Where are the electrons of Pt³²⁺?

Pt³²⁺ (palladium-like platinum) has 46 electrons and a fixed nucleus, with H = Σᵢ(−½∇ᵢ² − 78/rᵢ) + W (continuum, nonrelativistic, atomic units), where W sums 1/rᵢⱼ over 1035 pairs. Let n count the electrons within R of the nucleus. Bound ⟨n⟩ in an exact ground state, of energy E, for R = 0.026, 0.09, 0.27 and 0.65 bohr.

Bounds are rounded outwards (lower ones down, upper ones up). The gap and percentages come from the printed numbers.

The Hartree–Fock determinant [Kr] 4d¹⁰ ¹S gives E ≤ −16806. So for any number t, a lower bound L on H + tn gives, in the ground state, t⟨n⟩ ≥ L − E ≥ L + 16806. Smearing the 46 electrons to Gaussians of width s lowers their repulsion, and their difference from a screening charge (charges q shaped like exp(−r²/a²)) has a positive Coulomb energy. Dropping that square gives Onsager's inequality W ≥ Σᵢu(rᵢ) − D, with u(r) = maxₛ[Σq erf(r/√(a² + s²))/r − 1/(√(2π)s)] and D = ΣΣqq′/√(π(a² + a′²)). That leaves independent electrons, whose lowest levels we add up. At t = 0, (q, a) = (1.6, 0.018), (5.6, 0.052), (15.9, 0.13), (22.9, 0.35) gives D ≤ 4418.27 (the unrounded sum of self-energies near 56.7, 241, 776, 598 and cross terms near 184, 219, 118, 718, 409, 1100). At a few radii, with one term for each Gaussian and the smeared electron's self-energy last, adding the terms as rounded:

r | best s | u(r) | screened charge 78 − ru
0.01 | 0.013 | 76 + 117 + 137 + 74 − 31 = 373 | 74.3
0.02 | 0.015 | 62 + 112 + 136 + 74 − 27 = 357 | 70.9
0.05 | 0.024 | 31.4 + 87.7 + 129.5 + 73.2 − 16.6 = 305.2 | 62.7
0.1 | 0.039 | 16.0 + 54.3 + 111.7 + 71.4 − 10.2 = 243.2 | 53.7
0.2 | 0.067 | 8.0 + 28.0 + 75.3 + 65.6 − 6.0 = 170.9 | 43.8
0.5 | 0.16 | 3.20 + 11.20 + 31.78 + 42.77 − 2.49 = 86.46 | 34.8
1 | 0.40 | 1.60 + 5.60 + 15.89 + 22.72 − 1.00 = 44.81 | 33.2

Lower bounds on the filled levels of −½∇² − 78/r + u are 1s² −2685.09, 2s² −489.63, 2p⁶ −473.74, 3s² −150.64, 3p⁶ −143.01, 3d¹⁰ −128.46, 4s² −63.18, 4p⁶ −59.78, 4d¹⁰ −53.50, so E ≥ −12655.86 − 4418.27 ≥ −17075. That gap, 269 or 1.6% of the upper bound's size, gets divided by t, so t can't be small, while a large t distorts the atom.

The term tn is a barrier of radius R for t > 0, which bounds the count from below, and a well for t < 0, which bounds it from above. The screening is refitted each time. The table has the best t tried from a round series, and, if that gives information, a smaller and a larger one.

R | t | L | count
0.026 | 700 | −15739 | ≥ 1.5
0.026 | 1500 | −14406 | ≥ 1.6
0.026 | 3000 | −12616 | ≥ 1.3
0.026 | −500 | −18131 | ≤ 2.7
0.026 | −1000 | −19286 | ≤ 2.5
0.026 | −2000 | −21993 | ≤ 2.6
0.09 | 150 | −15638 | ≥ 7.7
0.09 | 300 | −14379 | ≥ 8.0
0.09 | 700 | −12227 | ≥ 6.5
0.09 | −100 | −18136 | ≤ 13.3
0.09 | −200 | −19295 | ≤ 12.5
0.09 | −500 | −23478 | ≤ 13.4
0.27 | 50 | −15695 | ≥ 22.2
0.27 | 100 | −14428 | ≥ 23.7
0.27 | 200 | −12823 | ≥ 19.9
0.27 | −30 | −17944 | ≤ 38.0
0.27 | −70 | −19253 | ≤ 35.0
0.27 | −150 | −22396 | ≤ 37.3
0.65 | 20 | −16187 | ≥ 30.9
0.65 | 50 | −15059 | ≥ 34.9
0.65 | 100 | −13605 | ≥ 32.0
0.65 | −700 | −49224 | ≤ 46.4 (no information)

For the barrier of height 300 and radius 0.09, (q, a) = (1.7, 0.02), (4, 0.055), (17.4, 0.15), (22.7, 0.38) gives D ≤ 3835.37 and, per electron, the lower bounds 1s² −2432.29, 2s² −356.41, 2p⁶ −304.87, 3s² −128.35, 3d¹⁰ −121.66, 3p⁶ −118.40, 4s² −57.55, 4p⁶ −54.09, 4d¹⁰ −51.30, so H + tn ≥ −10542.96 − 3835.37 ≥ −14379. Hence ⟨n⟩ ≥ (−14379 + 16806)/300 ≥ 8.0.

For the well of depth 200 and radius 0.09, (q, a) = (1.6, 0.018), (7.4, 0.055), (14.6, 0.12), (22.3, 0.33) gives D ≤ 4860.04 and, per electron, the lower bounds 1s² −2854.93, 2p⁶ −616.52, 2s² −610.60, 3s² −159.50, 3p⁶ −150.82, 3d¹⁰ −149.08, 4s² −65.27, 4p⁶ −61.74, 4d¹⁰ −58.90, so H + tn ≥ −14434.88 − 4860.04 ≥ −19295. Hence ⟨n⟩ ≤ (−19295 + 16806)/(−200) ≤ 12.5.

Taking the best rows, and that the count lies between 0 and 46:

R | subshells with ⟨r⟩ < R | determinant's count | certified count | enclosed charge 78 − ⟨n⟩
0.026 | 1s | 2.0 | 1.6 to 2.5 | 75.5 to 76.4
0.09 | 1s 2s 2p | 10.0 | 8.0 to 12.5 | 65.5 to 70.0
0.27 | 1s 2s 2p 3s 3p 3d | 28.2 | 23.7 to 35.0 | 43.0 to 54.3
0.65 | 1s 2s 2p 3s 3p 3d 4s 4p 4d | 44.9 | 34.9 to 46.0 | 32.0 to 43.1

The intervals span 45%, 45%, 40% and 25% of the determinant's counts. On average at most 11.1 electrons lie beyond 0.65 bohr.